The order of the low levels of Li₂H₂⁶⁺ (R × 5R/4 rectangle, R = 1.25 bohr)

Two electrons move in the continuum around fixed nuclei: Li(1), H(1), Li(2) and H(2) go round a rectangle, whose side Li(1)–H(1) is R and whose side H(1)–Li(2) is 5R/4, where R = 1.25. In atomic units Ĥ = h₁ + h₂ + 1/r₁₂, with h = −∇²/2 − 3/r_Li(1) − 1/r_H(1) − 3/r_Li(2) − 1/r_H(2). Energies omit the nuclear repulsion, 2·3/1.25 + 2·3/1.5625 + 1/2.001 + 9/2.001 ≈ 13.638. The point group is C2h, with Li(1) at (1.00, 0, 0), H(1) at (0.22, 0.98, 0), Li(2) at (−1.00, 0, 0) and H(2) at (−0.22, −0.98, 0). Levels are numbered 1¹Ag, 2¹Ag, … in each sector. How much of their order can be proved?

Bounds are rounded outwards (lower ones down, upper ones up). Gaps come from the printed numbers.

The states of h below −1.58 are counted by the eigenvalues above 1 of its Birman–Schwinger kernel. Expanding that in 2024 Sturmians, with a bound on the rest, shows that eigenvalue number 28 is at most 0.981, so there are only 27: 9×ag + 9×bu + 5×au + 4×bg. Gaussian orbitals |i⟩ approximate those, and 3×bu + au + 3×ag + bg more allow for correlation. Bounds on their residuals prove h ≥ Σ eᵢ|i⟩⟨i| − 1.58(1 − P), where P projects on all 35. These are the main ones used below, with their radius about the centre of charge, their mean inverse distance from each kind of centre (which shows where they sit) and their e:

orbital | √⟨r²⟩ | ⟨1/r_Li(1)⟩ | ⟨1/r_H(1)⟩ | e
1ag | 1.06 | 1.66 | 0.78 | −7.638
1bu | 1.12 | 1.80 | 0.73 | −7.368
2ag | 1.15 | 1.05 | 0.99 | −4.634
2bu | 1.29 | 0.75 | 1.08 | −4.564
1au | 1.4 | 0.74 | 0.69 | −4.001
3ag | 1.7 | 0.71 | 0.73 | −3.420
4ag | 1.8 | 0.68 | 0.60 | −3.276

Without repulsion a configuration has its bare energy, the sum of its e. A state with an electron outside P is only known to lie above −7.638 − 1.58 = −9.218, a ceiling on every bound from these orbitals. Bazley's projection restores part of the repulsion: by Cauchy–Schwarz, 1/r₁₂ is at least the operator that is (Q r₁₂ Q)⁻¹ on a set Q of configurations and 0 elsewhere, so that replacement lowers every level. Here Q holds all 1225 products, and the true Ĥ in the same space gives upper bounds (35 s). Each gap is relative to the level's distance below the one-electron ion at −7.633.

level | leading configuration (uncertified) | its bare energy | lower | upper | gap
1¹Ag | (1ag)² 71% | −7.638 − 7.638 = −15.276 | −14.537 | −14.517 | 0.29%
1³Bu | 1ag 1bu over 99% | −7.638 − 7.368 = −15.006 | −14.469 | −14.454 | 0.22%
1¹Bu | 1ag 1bu 96% | −7.638 − 7.368 = −15.006 | −13.474 | −13.310 | 2.9%
2¹Ag | (1bu)² 68% | −7.368 − 7.368 = −14.736 | −13.397 | −13.238 | 2.8%
2³Bu | 1ag 2bu 97% | −7.638 − 4.564 = −12.202 | −11.549 | −11.521 | 0.72%
1³Ag | 1ag 2ag 98% | −7.638 − 4.634 = −12.272 | −11.543 | −11.512 | 0.80%
2¹Bu | 1ag 2bu 95% | −7.638 − 4.564 = −12.202 | −11.478 | −11.428 | 1.3%
3¹Ag | 1ag 2ag 55% | −7.638 − 4.634 = −12.272 | −11.384 | −11.302 | 2.2%
3³Bu | 1bu 2ag 97% | −7.368 − 4.634 = −12.002 | −11.288 | −11.257 | 0.86%
2³Ag | 1bu 2bu 96% | −7.368 − 4.564 = −11.932 | −11.269 | −11.239 | 0.83%
4¹Ag | 1bu 2bu 56% | −7.368 − 4.564 = −11.932 | −11.238 | −11.170 | 1.9%
3¹Bu | 1bu 2ag 91% | −7.368 − 4.634 = −12.002 | −11.106 | −10.997 | 3.2%
1³Au | 1ag 1au 97% | −7.638 − 4.001 = −11.639 | −11.000 | −10.981 | 0.57%
1¹Au | 1ag 1au 95% | −7.638 − 4.001 = −11.639 | −10.938 | −10.907 | 0.95%
1³Bg | 1bu 1au 93% | −7.368 − 4.001 = −11.369 | −10.737 | −10.719 | 0.58%
1¹Bg | 1bu 1au 87% | −7.368 − 4.001 = −11.369 | −10.735 | −10.715 | 0.65%
3³Ag | 1ag 3ag 78% | −7.638 − 3.420 = −11.058 | −10.480 | −10.460 | 0.71%
5¹Ag | 1ag 3ag 66% | −7.638 − 3.420 = −11.058 | −10.429 | −10.396 | 1.2%
4³Ag | 1ag 4ag 78% | −7.638 − 3.276 = −10.914 | −10.332 | −10.309 | 0.86%

The same calculation puts every other level at −10.280 or above, so exactly 10·1 + 9·3 = 37 states lie lower, counting each level's spin and spatial degeneracy. The proved order is 1¹Ag < 1³Bu < {1¹Bu, 2¹Ag} < {2³Bu, 1³Ag} < 2¹Bu < 3¹Ag < {3³Bu, 2³Ag} < 4¹Ag < {3¹Bu, 1³Au} < 1¹Au < {1³Bg, 1¹Bg} < 3³Ag < 5¹Ag < 4³Ag, with overlapping enclosures in braces. Repulsion puts 4¹Ag below 3¹Bu, although 1bu 2bu starts 0.070 above 1bu 2ag.

Separate Temple–Lehmann bounds with correlated Gaussians narrow 1¹Ag to [−14.5179425, −14.5178890], 1³Bu to [−14.45511908, −14.45510923], 1¹Bu to [−13.3237904, −13.3237313] and 2¹Ag to [−13.25153, −13.25133]. That sharpens the order to 1¹Ag < 1³Bu < 1¹Bu < 2¹Ag < {2³Bu, 1³Ag} < 2¹Bu < 3¹Ag < {3³Bu, 2³Ag} < 4¹Ag < {3¹Bu, 1³Au} < 1¹Au < {1³Bg, 1¹Bg} < 3³Ag < 5¹Ag < 4³Ag.

Where one configuration makes up at least half of both a triplet and a singlet of the same symmetry, the best of these enclosures test Hund's rule. The means are those of the pure configuration in each spin:

configuration | levels | ⟨r₁₂⟩ | ⟨1/r₁₂⟩ | singlet − triplet | lower level
1ag 1bu | 1³Bu, 1¹Bu | 1.96, 0.747 | 0.545, 1.83 | [1.13131883, 1.13138778] | triplet
1ag 2bu | 2³Bu, 2¹Bu | 1.64, 1.50 | 0.701, 0.832 | [0.043, 0.121] | triplet
1ag 2ag | 1³Ag, 3¹Ag | 1.48, 1.40 | 0.775, 1.04 | [0.128, 0.241] | triplet
1bu 2ag | 3³Bu, 3¹Bu | 1.58, 1.37 | 0.752, 1.02 | [0.151, 0.291] | triplet
1bu 2bu | 2³Ag, 4¹Ag | 1.62, 1.60 | 0.710, 0.768 | [0.001, 0.099] | triplet
1ag 1au | 1³Au, 1¹Au | 1.69, 1.57 | 0.689, 0.806 | [0.043, 0.093] | triplet
1bu 1au | 1³Bg, 1¹Bg | 1.68, 1.66 | 0.697, 0.761 | [−0.016, 0.022] | undecided
1ag 3ag | 3³Ag, 5¹Ag | 1.87, 1.83 | 0.647, 0.751 | [0.031, 0.084] | triplet